Casimir bounds for a Heisenberg magnet on a 3 × 3 torus

Site i has spin sᵢ and spin vector Sᵢ (ħ = 1). Enclose the lowest eigenvalue E₀ of
  (a) H = S₁·S₂ + S₁·S₃ + S₁·S₄ + S₁·S₇ + S₂·S₃ + S₂·S₅ + S₂·S₈ + S₃·S₆ + S₃·S₉ + S₄·S₅ + S₄·S₆ + S₄·S₇ + S₅·S₆ + S₅·S₈ + S₆·S₉ + S₇·S₈ + S₇·S₉ + S₈·S₉, with all spins 1/2
  (b) H = 2S₁·S₂ + 3S₁·S₃ + 3S₁·S₄ + 3S₁·S₇ + 3S₂·S₃ + 3S₂·S₅ + 3S₂·S₈ + 3S₃·S₆ + 3S₃·S₉ + 2S₄·S₅ + 3S₄·S₆ + 3S₄·S₇ + 3S₅·S₆ + 3S₅·S₈ + 3S₆·S₉ + 2S₇·S₈ + 3S₇·S₉ + 3S₈·S₉, with all spins 1/2

Bounds are rounded outwards (lower ones down, upper ones up). Percentages come from the rounded numbers as printed.

(a) Giving each term its own lowest eigenvalue, E₀ ≥ −27/2. Larger blocks can do better, and the addition of angular momenta solves some of them.

If the spins of two groups of sites add up to p ≥ q, the scalar product of their spin vectors is at least −q(p + 1). Allowing stars (a site with some of its neighbours), write H as the sum of the left sides in
  (1/2)S₁·(S₂ + S₃ + S₄ + S₇) ≥ −(1/2)·(1/2)·3 = −3/4
  (1/2)S₂·(S₁ + S₃ + S₅ + S₈) ≥ −3/4
  (1/2)S₃·(S₁ + S₂ + S₆ + S₉) ≥ −3/4
  (1/2)S₄·(S₁ + S₅ + S₆ + S₇) ≥ −3/4
  (1/2)S₅·(S₂ + S₄ + S₆ + S₈) ≥ −3/4
  (1/2)S₆·(S₃ + S₄ + S₅ + S₉) ≥ −3/4
  (1/2)S₇·(S₁ + S₄ + S₈ + S₉) ≥ −3/4
  (1/2)S₈·(S₂ + S₅ + S₇ + S₉) ≥ −3/4
  (1/2)S₉·(S₃ + S₆ + S₇ + S₈) ≥ −3/4
The shared terms add up: 1/2 + 1/2 = 1 for S₁·S₂, S₁·S₃, S₁·S₄, S₁·S₇, S₂·S₃, S₂·S₅, S₂·S₈, S₃·S₆, S₃·S₉, S₄·S₅, S₄·S₆, S₄·S₇, S₅·S₆, S₅·S₈, S₆·S₉, S₇·S₈, S₇·S₉, S₈·S₉. So E₀ ≥ −27/4 = −6.75.

Over all pairs of a group with total spin S, Σ Sᵢ·Sⱼ = [S(S+1) − Σ sᵢ(sᵢ+1)]/2. Allowing fully connected groups, write H as the sum of the left sides in
  S₁·S₂ + S₁·S₃ + S₂·S₃ ≥ (3/4 − 3·(3/4))/2 = −3/4
  S₁·S₄ + S₁·S₇ + S₄·S₇ ≥ −3/4
  S₂·S₅ + S₂·S₈ + S₅·S₈ ≥ −3/4
  S₃·S₆ + S₃·S₉ + S₆·S₉ ≥ −3/4
  S₄·S₅ + S₄·S₆ + S₅·S₆ ≥ −3/4
  S₇·S₈ + S₇·S₉ + S₈·S₉ ≥ −3/4
So E₀ ≥ −9/2 = −4.5. Allowing bipartite blocks (two groups with every bond between them) gains nothing.

For an upper bound, take 4a + 3b + 3c + 3d, where a = (1,2)(3,6)(4,5)(7,8), b = (1,2)(3,6)(4,7)(5,8), c = (1,4)(2,5)(3,6)(7,8), d = (1,7)(2,8)(3,6)(4,5) are products of singlets (↑↓ − ↓↑)/√2, with the free spin up. Between two of them, Sᵢ·Sⱼ is −3/4 or 3/4 times the overlap if their bonds link i to j in an odd or even number of steps, and otherwise 0. So
  ⟨a|H|a⟩ = (3/4)(−1 − 1 − 1 − 1) = −3
  ⟨a|b⟩ = 1/2, ⟨a|H|b⟩ = (3/8)(−1 − 1 − 1 − 1 − 1 − 1) = −9/4
  ⟨a|c⟩ = 1/2, ⟨a|H|c⟩ = (3/8)(−1 − 1 − 1 − 1 − 1 − 1) = −9/4
  ⟨a|d⟩ = 1/2, ⟨a|H|d⟩ = (3/8)(−1 − 1 − 1 − 1 − 1 − 1) = −9/4
  ⟨b|H|b⟩ = (3/4)(−1 − 1 − 1 − 1) = −3
  ⟨b|c⟩ = 1/4, ⟨b|H|c⟩ = (3/16)(−1 − 1 + 1 − 1 + 1 − 1 − 1 − 1 − 1 − 1) = −9/8
  ⟨b|d⟩ = 1/4, ⟨b|H|d⟩ = (3/16)(−1 + 1 − 1 + 1 − 1 − 1 − 1 − 1 − 1 − 1) = −9/8
  ⟨c|H|c⟩ = (3/4)(−1 − 1 − 1 − 1) = −3
  ⟨c|d⟩ = 1/4, ⟨c|H|d⟩ = (3/16)(−1 − 1 − 1 − 1 − 1 − 1 − 1 + 1 + 1 − 1) = −9/8
  ⟨d|H|d⟩ = (3/4)(−1 − 1 − 1 − 1) = −3
and ⟨H⟩ = [16·(−3) + 24·(−9/4) + 24·(−9/4) + 24·(−9/4) + 9·(−3) + 18·(−9/8) + 18·(−9/8) + 9·(−3) + 18·(−9/8) + 9·(−3)]/[16 + 24·(1/2) + 24·(1/2) + 24·(1/2) + 9 + 18·(1/4) + 18·(1/4) + 9 + 18·(1/4) + 9] = −1407/370 ≤ −3.8027.

Hence −4.5 ≤ E₀ ≤ −3.8027, a gap of 18% of the trial energy's depth below the spectrum's mean (at 0). Numerically (uncertified) E₀ ≈ −3.9690, so the lower bound has 76% of the slack.

(b) Term by term, E₀ ≥ −153/4.

Allowing stars, write H as the sum of the left sides in
  S₁·(S₃ + S₄ + S₇) ≥ −(1/2)·(5/2) = −5/4
  (1/2)S₁·(S₂ + S₃ + S₄ + S₇) ≥ −3/4
  (3/2)S₂·(S₁ + S₃ + S₅ + S₈) ≥ −(3/2)·(1/2)·3 = −9/4
  (3/2)S₃·(S₁ + S₂ + S₆ + S₉) ≥ −9/4
  S₄·(S₁ + S₆ + S₇) ≥ −5/4
  (1/2)S₄·(S₁ + S₅ + S₆ + S₇) ≥ −3/4
  (3/2)S₅·(S₂ + S₄ + S₆ + S₈) ≥ −9/4
  (3/2)S₆·(S₃ + S₄ + S₅ + S₉) ≥ −9/4
  (3/2)S₇·(S₁ + S₄ + S₈ + S₉) ≥ −9/4
  S₈·(S₂ + S₅ + S₉) ≥ −5/4
  (1/2)S₈·(S₂ + S₅ + S₇ + S₉) ≥ −3/4
  (3/2)S₉·(S₃ + S₆ + S₇ + S₈) ≥ −9/4
Here 1 + 1/2 + 3/2 = 3 for S₁·S₃, S₁·S₇, S₄·S₆, S₄·S₇, S₈·S₉; 1 + 1/2 + 1 + 1/2 = 3 for S₁·S₄; 1/2 + 3/2 = 2 for S₁·S₂, S₄·S₅; 3/2 + 3/2 = 3 for S₂·S₃, S₂·S₅, S₃·S₆, S₃·S₉, S₅·S₆, S₆·S₉, S₇·S₉; 3/2 + 1 + 1/2 = 3 for S₂·S₈, S₅·S₈; 3/2 + 1/2 = 2 for S₇·S₈. So E₀ ≥ −39/2 = −19.5.

Allowing fully connected groups, write H as the sum of the left sides in
  S₃·(S₁ + S₂ + S₆ + S₉) ≥ −(1/2)·3 = −3/2
  S₆·(S₃ + S₄ + S₅ + S₉) ≥ −3/2
  S₉·(S₃ + S₆ + S₇ + S₈) ≥ −3/2
  2[S₁·S₂ + S₁·S₃ + S₂·S₃] ≥ 2(3/4 − 3·(3/4))/2 = −3/2
  3[S₁·S₄ + S₁·S₇ + S₄·S₇] ≥ 3(3/4 − 3·(3/4))/2 = −9/4
  3[S₂·S₅ + S₂·S₈ + S₅·S₈] ≥ −9/4
  S₃·S₆ + S₃·S₉ + S₆·S₉ ≥ −3/4
  2[S₄·S₅ + S₄·S₆ + S₅·S₆] ≥ −3/2
  2[S₇·S₈ + S₇·S₉ + S₈·S₉] ≥ −3/2
Here 1 + 2 = 3 for S₁·S₃, S₂·S₃, S₄·S₆, S₅·S₆, S₇·S₉, S₈·S₉; 1 + 1 + 1 = 3 for S₃·S₆, S₃·S₉, S₆·S₉. So E₀ ≥ −57/4 = −14.25. Allowing bipartite blocks gains nothing.

For an upper bound, take a + b + c + d, where a = (1,3)(2,5)(4,6)(7,9), b = (1,3)(2,5)(4,7)(6,9), c = (1,4)(2,5)(3,6)(7,9), d = (1,4)(2,3)(5,6)(7,9). So
  ⟨a|H|a⟩ = (3/4)(−3 − 3 − 3 − 3) = −9
  ⟨a|b⟩ = 1/2, ⟨a|H|b⟩ = (3/8)(−3 − 3 − 3 − 3 − 3 − 3) = −27/4
  ⟨a|c⟩ = 1/2, ⟨a|H|c⟩ = (3/8)(−3 − 3 − 3 − 3 − 3 − 3) = −27/4
  ⟨a|d⟩ = 1/4, ⟨a|H|d⟩ = (3/16)(2 − 3 − 3 − 3 − 3 − 3 + 2 − 3 − 3 − 3) = −15/4
  ⟨b|H|b⟩ = (3/4)(−3 − 3 − 3 − 3) = −9
  ⟨b|c⟩ = 1/4, ⟨b|H|c⟩ = (3/16)(−3 − 3 + 3 − 3 − 3 + 3 − 3 − 3 − 3 − 3) = −27/8
  ⟨b|d⟩ = 1/8, ⟨b|H|d⟩ = (3/32)(2 − 3 − 3 + 3 − 3 − 3 − 3 + 3 + 2 − 3 − 3 − 3 − 3 − 3) = −15/8
  ⟨c|H|c⟩ = (3/4)(−3 − 3 − 3 − 3) = −9
  ⟨c|d⟩ = 1/2, ⟨c|H|d⟩ = (3/8)(−3 − 3 − 3 − 3 − 3 − 3) = −27/4
  ⟨d|H|d⟩ = (3/4)(−3 − 3 − 3 − 3) = −9
and ⟨H⟩ = [−9 + 2·(−27/4) + 2·(−27/4) + 2·(−15/4) − 9 + 2·(−27/8) + 2·(−15/8) − 9 + 2·(−27/4) − 9]/[1 + 2·(1/2) + 2·(1/2) + 2·(1/4) + 1 + 2·(1/4) + 2·(1/8) + 1 + 2·(1/2) + 1] = −126/11 ≤ −11.4545.

Hence −14.25 ≤ E₀ ≤ −11.4545, a gap of 24% of the trial energy's depth below the spectrum's mean (at 0). Numerically E₀ ≈ −12.1262, so the lower bound has 76% of the slack.